A parabolic quantum dot with Dresselhaus coupling in a magnetic field

An electron in the continuum plane has H = ½π² + 2r² + (1/3)(σ_xπ_x − σ_yπ_y) − 0.1σ_z, with π = p + 1.5(−y, x) for a field B = 3, Pauli matrices σ and ħ = m = e = 1. Enclose E, the second level with J = L_z − σ_z/2 = −3/2.

Bounds, including intermediate ones, are rounded outwards (lower ones down, upper ones up). Relative gaps and percentages come from the printed numbers.

The Fock–Darwin frequencies are Ω = √(4 + 2.25) = 2.5 and Ω ± B/2 = 4 and 1. With n₊ and n₋ circular quanta, L_z = n₊ − n₋ and the energy is 2.5 + 4n₊ + n₋ − 0.1σ_z. The coupling raises n₊ while turning ↓ to ↑, with the squared element (1/3·4)²(n₊ + 1)/2.5 = (32/45)(n₊ + 1), and raises n₋ while turning ↑ to ↓, with (2/45)(n₋ + 1). The sector is a chain with energies aᵢ and bonds bᵢ from i to i + 1:
i | n₊, n₋, spin | aᵢ | bᵢ²
0 | 0, 1, ↑ | 3.4 | 4/45
1 | 0, 2, ↓ | 4.6 | 32/45
2 | 1, 2, ↑ | 8.4 | 2/15
3 | 1, 3, ↓ | 9.6 | 64/45
4 | 2, 3, ↑ | 13.4 | 8/45
5 | 2, 4, ↓ | 14.6 | 32/15
6 | 3, 4, ↑ | 18.4 | 2/9

Cutting the chain gives upper bounds. For lower bounds, Cauchy–Schwarz trades each bond b of the tail for shifts −w and −b²/w of its two sites. If the tail then stays above ε, there are at most as many levels below ε as negative pivots dᵢ = aᵢ − ε − bᵢ²/dᵢ₊₁.

Keep 3 sites, with w alternating between 0.028 and 0.17 from b₂ on. Site 3 becomes 9.6 − 0.17 − (2/15)/0.028 ≥ 4.6680, and site 4 becomes 13.4 − 0.028 − (64/45)/0.17 ≥ 5.0059. Every two sites these rise by 3.4 and 0.82. At ε = 4.4974:
  d₂ = 3.9026 − 0.028 ≈ 3.8746
  d₁ = 0.1026 − (32/45)/3.8746 ≈ −0.0809315
  d₀ = −1.0974 + (4/45)/0.0809315 ≈ 0.00092
With one negative pivot, E ≥ 4.4974. The plain cut at ε = 4.4987 has
  d₂ = 3.9013
  d₁ = 0.1013 − (32/45)/3.9013 ≈ −0.0809754
  d₀ = −1.0987 + (4/45)/0.0809754 ≈ −0.00097
With two negative pivots, E ≤ 4.4987.

Keep 5 sites, with w alternating between 0.018 and 0.16 from b₄ on. Site 5 becomes 14.6 − 0.16 − (8/45)/0.018 ≥ 4.563456790, and site 6 becomes 18.4 − 0.018 − (32/15)/0.16 ≥ 5.048666666. Every two sites these rise by 2.5 and 0.56. At ε = 4.497503886:
  d₄ = 8.902496114 − 0.018 ≈ 8.8844961
  d₃ = 5.102496114 − (64/45)/8.8844961 ≈ 4.942417005
  d₂ = 3.902496114 − (2/15)/4.942417005 ≈ 3.875518759965
  d₁ = 0.102496114 − (32/45)/3.875518759965 ≈ −0.080991866617
  d₀ = −1.097503886 + (4/45)/0.080991866617 ≈ 0.0000000067
With one negative pivot, E ≥ 4.497503886. The plain cut at ε = 4.497503962 has
  d₄ = 8.902496038
  d₃ = 5.102496038 − (64/45)/8.9025 ≈ 4.94274
  d₂ = 3.902496038 − (2/15)/4.94274 ≈ 3.87552045
  d₁ = 0.102496038 − (32/45)/3.87552045 ≈ −0.0809918626
  d₀ = −1.097503962 + (4/45)/0.0809918626 ≈ −0.000000015
With two negative pivots, E ≤ 4.497503962.

In exact arithmetic, with gaps relative to the oscillator energy 2.5:
sites | first w | lower | upper | relative gap | seconds
2 | 0.19 | 4.49 | 4.67 | 0.072 | 0.04
3 | 0.028 | 4.4974 | 4.4987 | 5.2e-4 | 0.04
4 | 0.17 | 4.497501 | 4.497540 | 1.6e-5 | 0.04
5 | 0.018 | 4.497503886 | 4.497503962 | 3.0e-8 | 0.04

The eigenstate's weights on sites 0 to 4 are about 0.0658, 0.8917, 0.0422, 2.3e-4 and 4.2e-6 (uncertified). They give ⟨σ_z⟩ ≈ −0.784. Second-order perturbation theory from site 1 gives 4.6 + (4/45)/1.2 − (32/45)/3.8 ≈ 4.4869, which is below the best lower bound by 0.42% of 2.5.

The lowest level at six values of J:
J | without the coupling | lower | upper
3/2 | 6.6 | 6.25607 | 6.25608
1/2 | 2.6 | 2.42089 | 2.42090
−1/2 | 2.4 | 2.35955 | 2.35956
−3/2 | 3.4 | 3.32185 | 3.32186
−5/2 | 4.4 | 4.28640 | 4.28641
−7/2 | 5.4 | 5.25283 | 5.25284
Of these, J = −1/2 is the lowest. Any other J has n₊ ≥ 2 or n₋ ≥ 4, so its quanta carry at least 4. Completing squares with a share 0.2 of that energy absorbs the coupling, and leaves at least 2.5 + 0.8·4 + min(0.1 − (8/45)/0.2, −0.1 − (2/45)/0.2) ≥ 4.911, so J = −1/2 is the ground state.